Three neutrons in the 0i13/2 shell with pairing and a quadrupole force: bounds on the ground state

Three neutrons occupy one j = 13/2 orbit, a finite basis of 14 states, as in the simplest model of ¹⁸⁵Pb on a ¹⁸²Pb core. In MeV,
H = −5 n₀ − 0.82 n₂ − 0.44 n₄ + 0.02 n₆ + 0.41 n₈ + 0.48 n₁₀ − 0.05 n₁₂,
where n_J counts the pairs of angular momentum J = 0, 2, …, 12. The pair energies are those of a quadrupole–quadrupole attraction, rounded, with a further 4 MeV of attraction for J = 0. Bound E, the lowest of the 21 levels with any total spin I.

Bounds are rounded outwards (lower ones down, upper ones up), and the certificate's collected terms down. Gaps and percentages come from the printed numbers.

⟨H⟩ depends only on the mean n_J ≥ 0, so minimizing it under any conditions that every state obeys bounds E from below. There are 3·2/2 = 3 pairs, so E ≥ 3·(−5) = −15. That minimum has n₀ = 3.

The square of the rank-k multipole operator (k = 1, …, 13) can't be negative. Recoupled into pairs, it is G_k = 3 + 2 Σ R_k(J) n_J ≥ 0, with R_k(J) = −14{13/2 13/2 J; 13/2 13/2 k} (a 6j symbol). With v particles unpaired (the seniority), the quasi-spin Casimir gives n₀ = (3 − v)(13 − v)/28. The levels divide into 1 with v = 1 and 20 with v = 3, so n₀ ≤ 6/7.

Of these 14 inequalities the minimum violates eight. Each step imposes the violated one that raises the bound most. Only the closest runners-up are named, and bounds come from the unrounded minima.
1. Imposing n₀ ≤ 6/7 gives E ≥ −6.05, at n₀ = 6/7 and n₂ = 15/7. In its place, G₁₃ (which was −3.0) would give −7.58, G₃ (which was −3.0) would give −9.67 and G₇ (which was −3.0) would give −9.94.
2. G₁ = 3 − (390 n₀ + 366 n₂ + 310 n₄ + 222 n₆ + 102 n₈ − 50 n₁₀ − 234 n₁₂)/195 is −2.74 there. Imposing G₁ ≥ 0 gives E ≥ −5.36, at n₀ = 6/7, n₂ ≈ 1.254 and n₁₂ ≈ 0.8893. In its place, G₁₃ (which was −1.5) would give −5.36 and G₃ (which was −1.5) would give −5.58.
3. G₃ = 3 − (48620 n₀ + 31603 n₂ + 2105 n₄ − 19994 n₆ − 16654 n₈ + 10725 n₁₀ + 17303 n₁₂)/24310 is −0.977 there. Imposing G₃ ≥ 0 gives E ≥ −5.10, at n₀ = 6/7, n₂ ≈ 0.489, n₄ ≈ 0.843 and n₁₂ ≈ 0.811. In its place, G₁₃ (which was −0.34) would give −5.21.
Now all 14 hold. For a certificate, subtract the conditions with rounded multipliers, collect terms, and give all 3 pairs the lowest coefficient:
H ≥ H − 3.97 (6/7 − n₀) − 0.199 G₁ − 0.266 G₃
≥ −4.798 − 0.100 n₀ − 0.101 n₂ − 0.101 n₄ + 0.027 n₆ + 0.331 n₈ + 0.546 n₁₀ − 0.100 n₁₂
≥ −4.798 − 3·0.101 ≥ −5.11. The unrounded certificate, which isn't printed, proves the stronger −5.10.
Leaving out one group at a time, the linear program falls to −7.11 without seniority and to −6.05 without the odd-rank G_k, and can spare the even-rank G_k.

Trial states in this sector bound E from above. The one of seniority 1, with n_J ≈ 0.86, 0.12, 0.21, 0.31, 0.40, 0.50, 0.60, gives E ≤ −4.09. The best vector in 21 determinants (3 ms), with n_J ≈ 0.84, 0.07, 0.36, 0.35, 0.30, 0.35, 0.72, gives E ≤ −4.16. The best vector's excess of 0.95 MeV over −5.11 comes from the certificate's terms (multiplier times value in the unrounded state), led by 0.266·1.02 for G₃ (29%), 0.647·0.345 for n₁₀ (23%), 0.199·1.00 for G₁ (21%), 0.432·0.305 for n₈ (14%) and 3.97·0.0154 for (6/7 − n₀) (6%). The other 7% is rounding and smaller terms.

For O of the form a†a†a† (T1) or a†a†a (T2), the three-body terms of O†O + OO† ≥ 0 cancel, which leaves 34 matrix conditions on the n_J, of size ≤ 7. Step 3 violates eight, above all T2 at rank 19/2. That one implies −69 n₀ − 28 n₂ + 34 n₄ + 150 n₆ + 93 n₈ + 56 n₁₀ + 29 n₁₂ ≥ 0, where step 3 has −21, and this cut alone gives −5.06. With all 34, a minimum (uncertified) has n_J ≈ 0.86, 0.43, 0.73, 0.16, 0.00, 0.00, 0.82.
conditions | E ≥ | gap | time
sum rules | −15.00 | 254% | <1 ms
linear program | −5.10 | 22% | <1 ms
+ T1 | −5.10 | 22% | 10 ms
+ T2 | −5.00 | 20% | 30 ms
Gaps to the upper bound are shares of the 4.26 MeV of binding below 0.10, the mean energy of all states. So −5.00 ≤ E ≤ −4.16 MeV, with the lower bound from the T2 row, whose own certificate isn't printed.

Adding ⟨H⟩ ≤ −4.16 and extremizing each n_J encloses its mean in the true lowest state.
J | linear program | + T1, T2
0 | 0.62 to 0.86 | 0.65 to 0.86
2 | 0.00 to 1.17 | 0.00 to 0.91
4 | 0.00 to 1.58 | 0.00 to 1.40
6 | 0.00 to 1.66 | 0.00 to 1.35
8 | 0.00 to 1.32 | 0.00 to 1.21
10 | 0.00 to 1.38 | 0.00 to 1.20
12 | 0.00 to 1.99 | 0.00 to 1.52
An average state has n₀ = 3/91, so the lowest one has at least 19.7 times as many J = 0 pairs.